Two bosons and an impurity in a one-dimensional trap

Two identical bosons A of mass 3 and an atom B of mass 1 move on a continuous line, each in a harmonic trap with ħ = ω = 1. Pairs repel by gδ(x − x′), with g(AA) = 0.5 and g(AB) = 1. E is the lowest level of even parity of the internal motion, without the centre of mass's ½.

Bounds are rounded outwards (lower ones down, upper ones up). Gaps come from the printed numbers.

In mass-scaled coordinates this is a plane oscillator, where a pair of reduced mass μ makes a δ line of strength γ = g√μ: 0.5√(3/2) = 0.61237 for AA and 1√(3/4) = 0.86603 for AB. Each ordering fills a wedge of angle φ, with cos²φ = (3/2) × (3/4)/3² = 1/8 (69.295°) for AAB and cos²φ = (3/4) × (3/4)/1² = 9/16 (41.410°) for ABA. Free levels are 1, 3, 3, 5, 5, 5, 7, 7, …, and hard cores on all three pairs give 1 + 180°/69.295° in AAB, so 1 ≤ E ≤ 3.598.

In the free state with (0, 0) quanta along and across AA, √π V = 0.61237 + 2 × 0.86603 ≈ 2.344, so first order estimates 1 + 2.344/√π = 2.322.

Weinstein weakens each line by letting it act on only n Hermite modes. With G their free resolvent, each negative eigenvalue of 1/γ + G(ε) is a level lifted above ε. Take ε = 1.85 and the mode exp(−x²/2), which leaves 1.35 for the motion across. On one line G = Γ(−0.425)/2Γ(0.075) = −0.1421. Between lines √π G = Σⱼ C(2j, j) 4⁻ʲ cos²ʲφ/(2j + 1 − ε):
AA and AB: −1/0.85 + (1/16)/1.15 + (3/512)/3.15 + (5/8192)/5.15 + 6.68×10⁻⁵/7.15 + …, so the whole series gives G = −0.6320
AB and the other AB: −1/0.85 + (9/32)/1.15 + (243/2048)/3.15 + 0.0556/5.15 + 0.0274/7.15 + …, so G = −0.4948.
On AA and the normalized sum of the AB modes (whose coupling to AA gains √2), 1/γ + G = [[1.6330 − 0.1421, −0.8938], [−0.8938, 1.1547 − 0.1421 − 0.4948]], with eigenvalues −0.013 and 2.02. Of one free level under 1.85, none can stay, so E ≥ 1.85. At 1.9, [[1.541, −0.840], [−0.840, 0.611]] lifts zero of one, too few.

Rayleigh–Ritz with polynomials in each wedge's polar coordinates gives upper bounds. Gaps are relative to the shift from 1, about 0.926.
n | trial functions | lower | upper | gap | time
1 | 6 | 1.854 | 1.931 | 8.3% | 70 ms
2 | 15 | 1.915 | 1.927 | 1.3% | 80 ms
4 | 45 | 1.9239 | 1.9264 | 0.27% | 90 ms
8 | 91 | 1.92564 | 1.92631 | 0.072% | 0.13 s
16 | 191 | 1.92609 | 1.92631 | 0.024% | 0.27 s
32 | 305 | 1.926235 | 1.926304 | 0.0075% | 0.80 s
So 1.926235 ≤ E ≤ 1.926304. Eight modes give 1.643 without AA (whose trial ⟨V⟩ is 0.221) and 1.274 without AB (whose trial ⟨V⟩ is 0.413).

The same methods enclose the other low levels of this symmetry.
level | free | bounds (lower at n = 8) | all cores hard
second | 3 | [3.565857, 3.565949] | 1 + 180°/41.410° ≈ 5.347 in ABA
third | 3 | [3.7917, 3.7930] | 3 + 180°/69.295° ≈ 5.598 in AAB
fourth | 5 | [5.176355, 5.176365] | 1 + 360°/69.295° ≈ 6.195 in AAB
fifth | 5 | [5.51086, 5.51109] | 3 + 180°/41.410° ≈ 7.347 in ABA
sixth | 5 | [5.7094, 5.7113] | 5 + 180°/69.295° ≈ 7.598 in AAB

Scaling all couplings:
g(AA), g(AB) | lower at n = 16 | upper
0.05, 0.1 | 1.1271750 | 1.1271760
0.25, 0.5 | 1.547737 | 1.547796
1, 2 | 2.39854 | 2.39894
5, 10 | 3.26252 | 3.26268